Charge transfer with four strictly correlated electrons on 8 sites of a triangular lattice

A finite lattice model has four electrons, at most one per site. Along two unit vectors at 60°, the sites are A (1,0), B (0,1), C (0,2), D (4,0), E (3,1), F (4,1), G (5,1), H (3,2):

   A     D
  B     E F G
   C     H

The Coulomb pair energy 100/r is rounded to w = 100, 58, 50, 38, 33, 29, 28, 25, 22, 20 at squared distances r² = 1, 3, 4, 7, 9, 12, 13, 16, 21, 25. For 0 ≤ x ≤ 0.8 the mean occupations are ρ = A 1 − x, B 1 − x, C 0.6, D 0.4, E 0.4, F 0.2 + x, G 0.1 + x, H 0.3. A plan is a mixture of configurations (lists of occupied sites) with these means, and V(x) is the least mean repulsion of any plan.

The pair energies are
    B   C  D   E   F   G   H
A 100  58 33  38  28  22  29
B     100 28  33  25  20  28
C         29  38  28  22  33
D            100 100  58  58
E                100  50 100
F                    100 100
G                         58

Lower bounds. For a potential u on the sites, let c be the least of repulsion minus summed u over the 70 configurations. Averaging over a plan gives V(x) ≥ c + Σ u_i ρ_i(x), a line of slope u_F + u_G − u_A − u_B. Each u below is optimal at the stated x, and a configuration that attains c is in brackets.
1. At x = 0, u = (104, 140, 104, 65, 84, 56, 0, 32) has c = 348 − 413 = −65 (ABCD) and Σuρ = 386.8 − 188x, so V ≥ 321.8 − 188x.
2. At x = 0.8, u = (10, 0, 10, 89, 90, 168, 78, 89) has c = 258 − 266 = −8 (ACFG) and Σuρ = 155.7 + 236x, so V ≥ 147.7 + 236x.
3. Lines 1 and 2 cross at x ≈ 0.41, where u = (16, 50, 16, 18, 32, 62, 0, 18) has c = 324 − 160 = 164 (ABEF) and Σuρ = 113.4 − 4x, so V ≥ 277.4 − 4x.
4. Lines 1 and 3 cross at x ≈ 0.24, where u = (55, 90, 55, 26, 40, 61, 0, 26) has c = 339 − 261 = 78 (ABCF) and Σuρ = 224.4 − 84x, so V ≥ 302.4 − 84x.
5. Lines 2 and 3 cross at x ≈ 0.54, where u = (0, 34, 42, 64, 78, 128, 46, 64) has c = 276 − 234 = 42 (ACDF) and Σuρ = 165.4 + 140x, so V ≥ 207.4 + 140x.
6. Lines 1 and 4 cross at x ≈ 0.19, where u = (94, 130, 94, 65, 79, 61, 0, 27) has c = 339 − 379 = −40 (ABCF) and Σuρ = 358.3 − 163x, so V ≥ 318.3 − 163x.
7. Lines 3 and 4 cross at x ≈ 0.31, where u = (25, 59, 24, 26, 39, 61, 0, 25) has c = 324 − 184 = 140 (ABEF) and Σuρ = 144.1 − 23x, so V ≥ 284.1 − 23x.
8. Lines 3 and 5 cross at x ≈ 0.49, where u = (0, 34, 0, 22, 36, 66, 4, 2) has c = 324 − 136 = 188 (ABEF) and Σuρ = 71.4 + 36x, so V ≥ 259.4 + 36x.
9. Lines 2 and 5 cross at x ≈ 0.62, where u = (10, 0, 10, 82, 90, 154, 64, 82) has c = 276 − 256 = 20 (ACDF) and Σuρ = 146.6 + 208x, so V ≥ 166.6 + 208x.
10. Lines 1 and 6 cross at x = 0.14, where u = (104, 140, 104, 65, 89, 61, 0, 37) has c = 367 − 437 = −70 (ABCE) and Σuρ = 391.3 − 183x, so V ≥ 321.3 − 183x.
11. Lines 4 and 6 cross at x ≈ 0.20, where u = (56, 92, 56, 27, 41, 61, 0, 27) has c = 339 − 265 = 74 (ABCF) and Σuρ = 229.1 − 87x, so V ≥ 303.1 − 87x.
12. Lines 3 and 7 cross at x ≈ 0.35, where u = (17, 51, 16, 18, 31, 61, 0, 17) has c = 324 − 160 = 164 (ABEF) and Σuρ = 114.5 − 7x, so V ≥ 278.5 − 7x.
13. Lines 2 and 9 cross at x ≈ 0.68, where u = (10, 0, 10, 89, 90, 161, 71, 82) has c = 276 − 270 = 6 (ACDF) and Σuρ = 151.5 + 222x, so V ≥ 157.5 + 222x.

Upper bounds. At both ends, and wherever the highest line changes, a plan attains it:
x = 0: 0.3 ABCE + 0.3 ABDH + 0.2 ABCF + 0.1 ABCD + 0.1 ABEG costs 0.3·367 + 0.3·276 + 0.2·339 + 0.1·348 + 0.1·263 = 321.8.
Lines 1 and 10, x = 0.5/5 = 0.1: 0.3 ABCF + 0.2 ABDH + 0.2 ABEG + 0.1 ABCE + 0.1 ACDH + 0.1 BCDE costs 0.3·339 + 0.2·276 + 0.2·263 + 0.1·367 + 0.1·240 + 0.1·328 = 303.
Lines 10 and 6, x = 3/20 = 0.15: 0.3 ABCF + 0.25 ABEG + 0.15 ABDH + 0.15 ACDH + 0.1 BCDE + 0.05 BCEF costs 0.3·339 + 0.25·263 + 0.15·276 + 0.15·240 + 0.1·328 + 0.05·324 = 293.85.
Lines 6 and 11, x = 15.2/76 = 0.2: 0.3 ABEG + 0.2 ABCF + 0.2 ACDH + 0.1 ABDH + 0.1 BCDF + 0.1 BCEF costs 0.3·263 + 0.2·339 + 0.2·240 + 0.1·276 + 0.1·310 + 0.1·324 = 285.7.
Lines 11 and 4, x = 0.7/3 = 7/30: 1/3 ABEG + 7/30 ACDH + 1/6 BCDF + 2/15 ABCF + 1/15 ABFH + 1/15 BCEF costs (1/3)·263 + (7/30)·240 + (1/6)·310 + (2/15)·339 + (1/15)·310 + (1/15)·324 = 282.8.
Lines 4 and 7, x = 18.3/61 = 0.3: 0.3 BCDF + 0.2 ABEG + 0.2 ABFH + 0.2 ACEG + 0.1 ACDH costs 0.3·310 + 0.2·263 + 0.2·310 + 0.2·228 + 0.1·240 = 277.2.
Lines 7 and 12, x = 5.6/16 = 0.35: 0.3 ACEG + 0.25 BCDF + 0.2 ABFH + 0.1 BDGH + 0.05 ABEF + 0.05 ABEG + 0.05 ACDF costs 0.3·228 + 0.25·310 + 0.2·310 + 0.1·250 + 0.05·324 + 0.05·263 + 0.05·276 = 276.05.
Lines 12 and 3, x = 1.1/3 = 11/30: 0.3 ACEG + 7/30 BCDF + 1/6 ABFH + 2/15 BDGH + 0.1 ABEF + 1/30 ACDF + 1/30 ACFG costs 0.3·228 + (7/30)·310 + (1/6)·310 + (2/15)·250 + 0.1·324 + (1/30)·276 + (1/30)·258 = 4139/15.
Lines 3 and 8, x = 18/40 = 0.45: 0.3 BDGH + 0.2 ACFG + 0.15 BCEF + 0.1 ABEF + 0.1 ACDF + 0.1 ACEF + 0.05 ACEG costs 0.3·250 + 0.2·258 + 0.15·324 + 0.1·324 + 0.1·276 + 0.1·290 + 0.05·228 = 275.6.
Lines 8 and 5, x = 52/104 = 0.5: 0.3 BDGH + 0.2 ACEF + 0.2 ACFG + 0.1 ACDF + 0.1 BCEF + 0.1 BEFG costs 0.3·250 + 0.2·290 + 0.2·258 + 0.1·276 + 0.1·324 + 0.1·328 = 277.4.
Lines 5 and 9, x = 40.8/68 = 0.6: 0.4 BEFG + 0.2 ACDF + 0.2 CDGH + 0.1 ACFG + 0.1 ACFH costs 0.4·328 + 0.2·276 + 0.2·258 + 0.1·258 + 0.1·276 = 291.4.
Lines 9 and 13, x = 9.1/14 = 0.65: 0.35 BEFG + 0.2 ACFG + 0.15 CDFH + 0.1 ACDF + 0.1 CDGH + 0.05 ADGH + 0.05 CEFG costs 0.35·328 + 0.2·258 + 0.15·348 + 0.1·276 + 0.1·258 + 0.05·258 + 0.05·338 = 301.8.
Lines 13 and 2, x = 9.8/14 = 0.7: 0.3 BEFG + 0.2 ACFG + 0.2 CDFH + 0.1 ADGH + 0.1 CDFG + 0.1 CEFG costs 0.3·328 + 0.2·258 + 0.2·348 + 0.1·258 + 0.1·337 + 0.1·338 = 312.9.
x = 0.8: 0.3 CDFG + 0.2 AFGH + 0.2 BEFG + 0.2 CEFG + 0.1 CDFH costs 0.3·337 + 0.2·337 + 0.2·328 + 0.2·338 + 0.1·348 = 336.5.
Mixing neighbouring plans attains it in between, so V is exact throughout. Its greatest sag below its end-to-end chord is 54.47, and relative to that the largest gap was 57% with 2 lines, 14% with 3 or 4, 2.7% with 5 to 8 and 0.64% with 9 to 12.

At a kink two potentials are optimal, so their difference stops a combination of counts n from fluctuating:
x | slope | in every optimal plan
0.1 | −188 → −183 | n(EFH) = 1
0.15 | −183 → −163 | n(DFG) = 1
0.2 | −163 → −87 | n(FGH) = 1
7/30 | −87 → −84 | n(FG) − n(B) = 0
0.3 | −84 → −23 | 31n(BC) + 30n(A) + n(EH) = 62, and also n(ABC) = 2
0.35 | −23 → −7 | n(FG) = 1
11/30 | −7 → −4 | n(EFH) − n(AB) = 0
0.45 | −4 → 36 | n(DEFG) = 2
0.5 | 36 → 140 | 10n(FH) − 21n(AB) = −11
0.6 | 140 → 208 | 4n(F) − 3n(E) − 4n(A) − 25n(C) − 26n(B) = −25, and also n(BC) = 1
0.65 | 208 → 222 | n(DFG) = 2
0.7 | 222 → 236 | n(FGH) = 2
For any bias b between 36 and 140, V(x) − bx is least at x = 0.5.